Which excitation classes a density-matrix bound needs: 2H-1,2,3-triazole (C₂H₃N₃), (10e, 10o)

The model geometry is planar C2v, with these bond lengths in Å: C1–C2 1.40; C1–N3, C2–N1 1.32; N1–N2, N2–N3 1.31; C1–H1, C2–H2 1.07; N2–H3 1.01. Angles: N3–N2–N1 115°, H2–C2–N1 122°. H is the Coulomb Hamiltonian of 10 electrons in the 10 natural orbitals of a ¹A₁ CASSCF/cc-pVDZ solution, with 13 inner orbitals (7 a₁, 1 b₁, 5 b₂) kept full. This finite model is defined by its integrals in double precision, and its lower bounds say nothing about the continuum.

Orbitals (C2v labels; main atomic weights):
1 (a₁): σ(N2–H3); N2 2p 39%, H3 1s 26%, N2 2s 16%
2 (a₁): σ(C–N); N1/N3 2p 42%, C 2p 33%
3 (b₂): σ(C–N); N1/N3 2p 53%, C 2p 27%
4 (b₁): π(C–C, C–N); C 2p 77%, N1/N3 2p 21%
5 (a₂): π(C–N); N1/N3 2p 74%, C 2p 25%
6 (b₁): π*(C–N, N–N); N1/N3 2p 59%, C 2p 21%
7 (a₂): π*(C–C, C–N); C 2p 74%, N1/N3 2p 25%
8 (a₁): σ*(C–N); C 2p 34%, N1/N3 2p 29%, C 2s 17%
9 (b₂): σ*(C–N); C 2p 34%, N1/N3 2p 25%, C 2s 23%
10 (a₁): σ*(N2–H3); H3 1s 58%, N2 2p 21%

The determinant Φ with occupations |2222200000⟩ lies at −240.7953 hartree. E is H's lowest singlet eigenvalue, in millihartree (mEh) from there, and −E will be called the correlation energy. If operators are sorted by whether each index is filled or empty in Φ, which classes tighten the lower bound?

Energy bounds are rounded outwards (lower ones down, upper ones up). The gaps and percentages that follow come from the printed numbers.

⟨H⟩ is linear in the one- and two-electron density matrices (the moments), so its minimum under conditions that every state obeys is a lower bound, here certified in interval arithmetic. The minimizing moments are called the optimum. With annihilators a, occupations n = a†a and their total N, ⟨B†B⟩ ≥ 0 for any linear combination B of monomials aa (D), a†a† (Q) or a†a (G). For aaa (T1) or a†aa (T2), the three-electron terms cancel in ⟨B†B + BB†⟩ ≥ 0. The moments are spin-invariant, and obey the sum rules ⟨X(N − 10)⟩ = ⟨XS_z⟩ = 0 for X = 1 or a†a.

Full CI (4,956 ¹A₁ functions) gives a state Ψ with the leading weights |2222200000⟩ 0.913, |2222020000⟩ 0.019, |2221111000⟩ 0.018, |2220202000⟩ 0.0064, |0222200002⟩ 0.0042, |2212110100⟩ 0.0039 and occupations 1.985, 1.979, 1.979, 1.954, 1.922, 0.075, 0.048, 0.022, 0.019, 0.016. Ψ proves E ≤ −136.657 and is numerically exact, so a lower bound's gap to that is its own slack. DQG gives E ≥ −150.27 in 0.4 s, a gap of 13.613 mEh, or 10% of the correlation energy.

Write o for an annihilator on the filled orbitals 1, 2, 3, 4 and 5, and v for one on the empty 6, 7, 8, 9 and 10. The column Φ has ⟨B†B⟩, or ⟨B†B + BB†⟩, in Φ for a monomial B on distinct spin orbitals. Moments are uncertified. Barring one class of monomials from the B of DQG gives:
class | monomials | Φ | E ≥ without it | factor on the gap
oo (D) | C(10,2) = 45 | 1 | −153.09 | ×1.21
ov (D) | 10×10 = 100 | 0 | −151.62 | ×1.10
vv (D) | C(10,2) = 45 | 0 | −153.13 | ×1.21
o†o† (Q) | C(10,2) = 45 | 0 | −153.44 | ×1.23
o†v† (Q) | 10×10 = 100 | 0 | −150.99 | ×1.05
v†v† (Q) | C(10,2) = 45 | 1 | −153.40 | ×1.23
o†o (G) | 10×10 = 100 | 0 | −446 | ×22.7
o†v (G) | 10×10 = 100 | 0 | −566 | ×31.5
v†o (G) | 10×10 = 100 | 1 | −541 | ×29.7
v†v (G) | 10×10 = 100 | 0 | −502 | ×26.8

Without vv, the optimum violates D, for example on orbitals 5 [π(C–N)] and 6 [π*(C–N, N–N)]. Take B₁ = a₅↓a₅↑ and B₂ = a₆↓a₆↑.
rounded mean of | Ψ | optimum
B₁†B₁ = n₅↑n₅↓ | 0.946 | 0.948
B₂†B₂ = n₆↑n₆↓ | 0.022 | 0.024
B₁†B₂ = a†₅↑a†₅↓a₆↓a₆↑ | −0.137 | −0.163
In the last column the cross term's size exceeds the Cauchy–Schwarz limit √(0.948×0.024) = 0.151. For B = B₁ + 5B₂, ⟨B†B⟩ = 0.948 + 25×0.024 − 10×0.163 = −0.082, against 0.126 in Ψ.

Without o†o†, the optimum violates Q, for example on orbitals 1 [σ(N2–H3)], 5 [π(C–N)] and 6 [π*(C–N, N–N)]. Take B₁ = a†₆↑a†₆↓, B₂ = a†₅↑a†₅↓ and B₃ = a†₁↑a†₁↓.
rounded mean of | Ψ | optimum
B₁†B₁ = (1−n₆↑)(1−n₆↓) = 1 − n₆↑ − n₆↓ + n₆↑n₆↓ | 0.948 | 0.953
B₂†B₂ = (1−n₅↑)(1−n₅↓) = 1 − n₅↑ − n₅↓ + n₅↑n₅↓ | 0.023 | 0.023
B₃†B₃ = (1−n₁↑)(1−n₁↓) = 1 − n₁↑ − n₁↓ + n₁↑n₁↓ | 0.005 | 0.006
B₁†B₂ = a₆↓a₆↑a†₅↑a†₅↓ = a†₅↑a†₅↓a₆↓a₆↑ | −0.137 | −0.159
B₁†B₃ = a₆↓a₆↑a†₁↑a†₁↓ = a†₁↑a†₁↓a₆↓a₆↑ | −0.006 | −0.073
B₂†B₃ = a₅↓a₅↑a†₁↑a†₁↓ = a†₁↑a†₁↓a₅↓a₅↑ | 0.001 | 0.001
For B = B₁ + 3B₂ + 3B₃, the last column gives ⟨B†B⟩ = 0.953 + 9×0.023 + 9×0.006 − 6×0.159 − 6×0.073 + 18×0.001 = −0.160, against 0.360 in Ψ.

Without o†v, the optimum violates G, for example on orbitals 2, 3 [σ(C–N)] and 8, 9 [σ*(C–N)]. Take B₁ = a†₉↑a₃↑, B₂ = a†₃↓a₉↓ and B₃ = a†₂↑a₈↑.
rounded mean of | Ψ | optimum
B₁†B₁ = n₃↑(1−n₉↑) = n₃↑ − n₃↑n₉↑ | 0.985 | 0.927
B₂†B₂ = (1−n₃↓)n₉↓ = n₉↓ − n₃↓n₉↓ | 0.005 | 0.070
B₃†B₃ = (1−n₂↑)n₈↑ = n₈↑ − n₂↑n₈↑ | 0.005 | 0.067
B₁†B₂ = a†₃↑a₉↑a†₃↓a₉↓ = a†₃↑a†₃↓a₉↓a₉↑ | −0.035 | −0.250
B₁†B₃ = a†₃↑a₉↑a†₂↑a₈↑ = a†₂↑a†₃↑a₉↑a₈↑ | −0.004 | −0.238
B₂†B₃ = a†₉↓a₃↓a†₂↑a₈↑ = −a†₂↑a†₉↓a₈↑a₃↓ | 0.003 | 0.000
For B = B₁ + 2B₂ + 2B₃, the last column gives ⟨B†B⟩ = 0.927 + 4×0.070 + 4×0.067 − 4×0.250 − 4×0.238 + 8×0.000 = −0.477, against 0.893 in Ψ.

Now add one three-index class to DQG. An eigenvalue is the least value of a condition's mean square over B with coefficients of norm 1, here at the DQG optimum (– if above −10⁻⁵).
class | monomials | Φ | eigenvalue | E ≥ | gap closed
ooo (T1) | C(10,3) = 120 | 1 | – | −150.27 | 0%
oov (T1) | C(10,2)×10 = 450 | 0 | −0.0060 | −146.06 | 31%
ovv (T1) | 10×C(10,2) = 450 | 0 | −0.0055 | −146.38 | 29%
vvv (T1) | C(10,3) = 120 | 1 | – | −150.27 | 0%
o†oo (T2) | 10×C(10,2) = 450 | 0 | −0.0014 | −150.21 | 0.4%
o†ov (T2) | 10×10×10 = 1000 | 0 | −0.0060 | −146.86 | 25%
o†vv (T2) | 10×C(10,2) = 450 | 1 | – | −150.27 | 0%
v†oo (T2) | 10×C(10,2) = 450 | 1 | – | −150.27 | 0%
v†ov (T2) | 10×10×10 = 1000 | 0 | −0.0065 | −145.48 | 35%
v†vv (T2) | 10×C(10,2) = 450 | 0 | −0.00066 | −150.25 | 0.1%

Within v†ov, the DQG optimum violates T2, for example on orbitals 4 [π(C–C, C–N)], 5 [π(C–N)], 6 [π*(C–N, N–N)] and 7 [π*(C–C, C–N)]. Take B₁ = a†₆↓a₇↑a₄↑ and B₂ = a†₇↓a₇↑a₅↑ (braces are anticommutators).
rounded mean of | Ψ | DQG
{B₁†, B₁} = n₄↑(1−n₆↓)n₇↑ + (1−n₄↑)n₆↓(1−n₇↑) = n₆↓ − n₄↑n₆↓ + n₄↑n₇↑ − n₆↓n₇↑ | 0.0080 | 0.0007
{B₂†, B₂} = n₅↑n₇↑(1−n₇↓) + (1−n₅↑)(1−n₇↑)n₇↓ | 0.0061 | −0.0009
{B₁†, B₂} = −[n₇↑ + (1−n₇↑)]a†₄↑a†₇↓a₆↓a₅↑ = −a†₄↑a†₇↓a₆↓a₅↑ | 0.0044 | 0.0031
The last column's −0.0009 for B₂ is already impossible, and the cross term makes it worse. For B = B₁ − B₂, ⟨B†B + BB†⟩ = 0.0007 − 0.0009 − 2×0.0031 = −0.0064, against 0.0053 in Ψ. Alone, this 2×2 block gives E ≥ −150.20, closing 0.5% of the gap.

Two classes in the same B also bring their cross terms. The best six of the 21 pairs within T1 or T2:
pair | their separate shares | E ≥ | gap closed
oov with ovv | 31% and 29% | −142.54 | 57%
o†ov with v†ov | 25% and 35% | −143.03 | 53%
o†ov with v†vv | 25% and 0.1% | −143.12 | 53%
o†oo with v†ov | 0.4% and 35% | −143.19 | 52%
o†vv with v†ov | 0% and 35% | −143.67 | 48%
oov with vvv | 31% and 0% | −144.75 | 41%

Across oov and ovv, the DQG optimum violates T1, for example on orbitals 4 [π(C–C, C–N)], 6 [π*(C–N, N–N)] and 7 [π*(C–C, C–N)]. Take B₁ = a₇↓a₆↑a₄↑ and B₂ = a₇↑a₄↓a₄↑.
rounded mean of | Ψ | DQG
{B₁†, B₁} = n₄↑n₆↑n₇↓ + (1−n₄↑)(1−n₆↑)(1−n₇↓) = 1 − n₄↑ − n₆↑ − n₇↓ + n₄↑n₆↑ + n₄↑n₇↓ + n₆↑n₇↓ | 0.00586 | 0.00033
{B₂†, B₂} = n₄↑n₄↓n₇↑ + (1−n₄↑)(1−n₄↓)(1−n₇↑) | 0.00781 | 0.00000
{B₁†, B₂} = [n₄↑ + (1−n₄↑)]a†₆↑a†₇↓a₇↑a₄↓ = a†₆↑a†₇↓a₇↑a₄↓ | −0.00011 | 0.00056
In the last column B₂ has a mean square of about zero, which by Cauchy–Schwarz leaves no room for such a cross term. For B = B₁ − B₂, ⟨B†B + BB†⟩ = 0.00033 + 0.00000 − 2×0.00056 = −0.00079, against 0.01389 in Ψ. Alone, this 2×2 block gains next to nothing.

Across o†ov and v†ov, the DQG optimum violates T2, for example on orbitals 2 [σ(C–N)], 4 [π(C–C, C–N)] and 10 [σ*(N2–H3)]. Take B₁ = a†₄↓a₁₀↑a₄↑ and B₂ = a†₁₀↓a₁₀↑a₂↑.
rounded mean of | Ψ | DQG
{B₁†, B₁} = n₄↑(1−n₄↓)n₁₀↑ + (1−n₄↑)n₄↓(1−n₁₀↑) = n₄↓ − n₄↑n₄↓ + n₄↑n₁₀↑ − n₄↓n₁₀↑ | 0.01365 | 0.01267
{B₂†, B₂} = n₂↑n₁₀↑(1−n₁₀↓) + (1−n₂↑)(1−n₁₀↑)n₁₀↓ | 0.00017 | 0.00006
{B₁†, B₂} = −[n₁₀↑ + (1−n₁₀↑)]a†₄↑a†₁₀↓a₄↓a₂↑ = −a†₄↑a†₁₀↓a₄↓a₂↑ | −0.00003 | 0.00177
In the last column the cross term's size exceeds the Cauchy–Schwarz limit √(0.01267×0.00006) = 0.00087. For B = B₁ − 5B₂, ⟨B†B + BB†⟩ = 0.01267 + 25×0.00006 − 10×0.00177 = −0.00353, against 0.01820 in Ψ. Alone, this 2×2 block gains next to nothing.

From the best pair, classes are added according to the eigenvalue that they expose at the last optimum.
added | eigenvalue | spin-adapted operators | E ≥ | gap over −E | DQG gap closed | seconds
oov, ovv | −0.0068 | 350 | −142.54 | 4.3% | 57% | 0.7
vvv | −0.0018 | 400 | −141.08 | 3.2% | 68% | 0.8
o†vv, v†ov | −0.0024 | 950 | −140.64 | 2.9% | 71% | 1.4
o†oo | −0.0014 | 1125 | −139.08 | 1.8% | 82% | 2.0
o†ov | −0.0010 | 1500 | −138.612 | 1.4% | 86% | 4.6
v†vv | −0.00044 | 1675 | −137.663 | 0.74% | 93% | 6.2
v†oo | −0.00010 | 1850 | −137.189 | 0.39% | 96% | 7.5
ooo | not calculated | 1900 | −137.189 | 0.39% | 96% | 7.7

With 18% of the operators, oov and ovv bring 59% of what all of T1 and T2 bring.